Relaxation rate of a birth–death process with pairwise autocatalysis

A count n = 0, 1, 2, … rises by one at rate b(n) = 3 + 0.2n(n − 1) (inflow + pairwise autocatalysis) and falls by one at rate d(n) = 0.05n(n − 1)(n − 2) + min(n, 4) (three-body loss + service). Bound the generator's gap Δ, with no cut-off on n.

Bounds are rounded outwards (lower ones down, upper ones up), and the constant B in Hardy's inequality is rounded up. Percentages come from the printed bounds.

For any observable f, the differences f(n+1) − f(n) decay under a tridiagonal matrix whose row n is −d(n), a(n) = b(n) + d(n+1), −b(n+1). Constants drop out, so its lowest level is Δ. A positive trial vector with successive ratios v(n) gives Chen's Barta-type bound Δ ≥ inf κ(n), κ = a(n) − d(n)/v(n−1) − b(n+1)v(n).
With v = 1, κ = 0.15n² − 0.55n for n ≥ 4, and runs 1, 0.6, 0.5, 0.7, 0.2, 1, 2.1, …. Its least value is at n = 4, so Δ ≥ 1/5.

From π(n+1)/π(n) = b(n)/d(n+1), the equilibrium π runs 0.041, 0.123, 0.185, 0.191, 0.154, 0.119, 0.083, 0.052, 0.028, 0.014, 0.0060, 0.0024, …, with median 3. Hardy's inequality gives Δ ≥ 1/(4B), where B is the largest product of a tail's probability and the resistance Σ1/(πb) between it and the median. From the unrounded π, the largest on each side are 0.1646 × 4.289 for n ≤ 1 and 0.3054 × 2.450 for n ≥ 5. So Δ ≥ 1/(4 × 0.749) ≥ 0.333.

To force κ ≥ x, take p(n) = b(n+1)v(n) from the pivots p(n) = a(n) − x − b(n)d(n)/p(n−1):
n | b | d | a | p at x = 1, rounded down | at 1.01, up
0 | 3 | 0 | 4 | 3 | 2.99
1 | 3 | 1 | 5 | 3 | 2.987
2 | 3.4 | 2 | 6.7 | 3.433 | 3.414
3 | 4.2 | 3.3 | 9.4 | 4.362 | 4.331
4 | 5.4 | 5.2 | 12.4 | 4.962 | 4.907
5 | 7 | 7 | 17 | 6.124 | 6.005
6 | 9 | 10 | 23.5 | 7.803 | 7.503
7 | 11.4 | 14.5 | 32.2 | 10.01 | 9.159
8 | 14.2 | 20.8 | 43.4 | 12.89 | 10.15
9 | 17.4 | 29.2 | 57.4 | 16.98 | 6.333
10 | 21 | 40 | 74.5 | 24.03 | −59.14
11 | 25 | 53.5 | 95 | 38.34 | –
12 | 29.4 | 70 | 119.2 | – | –
As p(11) ≥ b(12), continue with v = 1. Then κ(12 + j) − 1 ≥ 0.15j² + 3.05j + 14 ≥ 0, so Δ ≥ 1. The pivot −59.14 shows that a finite block has a level at or below 1.01, so Δ ≤ 1.01.

The same two tests, with x optimized:
pivots kept | tail v | Δ ≥ | Δ ≤ | width over the best upper bound | seconds
2 | 1 | 0.199 | 2.70 | 249% | 0.03
5 | 1 | 0.491 | 1.40 | 91% | 0.04
7 | 1 | 0.799 | 1.12 | 32% | 0.04
9 | 1 | 0.975 | 1.028 | 5.3% | 0.04
11 | 1 | 1.0000 | 1.0061 | 0.61% | 0.03
14 | 1 | 1.00239 | 1.00254 | 0.015% | 0.03
16 | 1 | 1.00243 | 1.00244 | <0.001% | 0.04

So 1.00243 ≤ Δ ≤ 1.00244, a width of under 0.001% of the upper bound. Hardy reaches 33% of that bound, and v = 1 reaches 20%. The test function n has ⟨b⟩/Var n ≈ 5.79/4.66, about 1.24 times that bound (uncertified).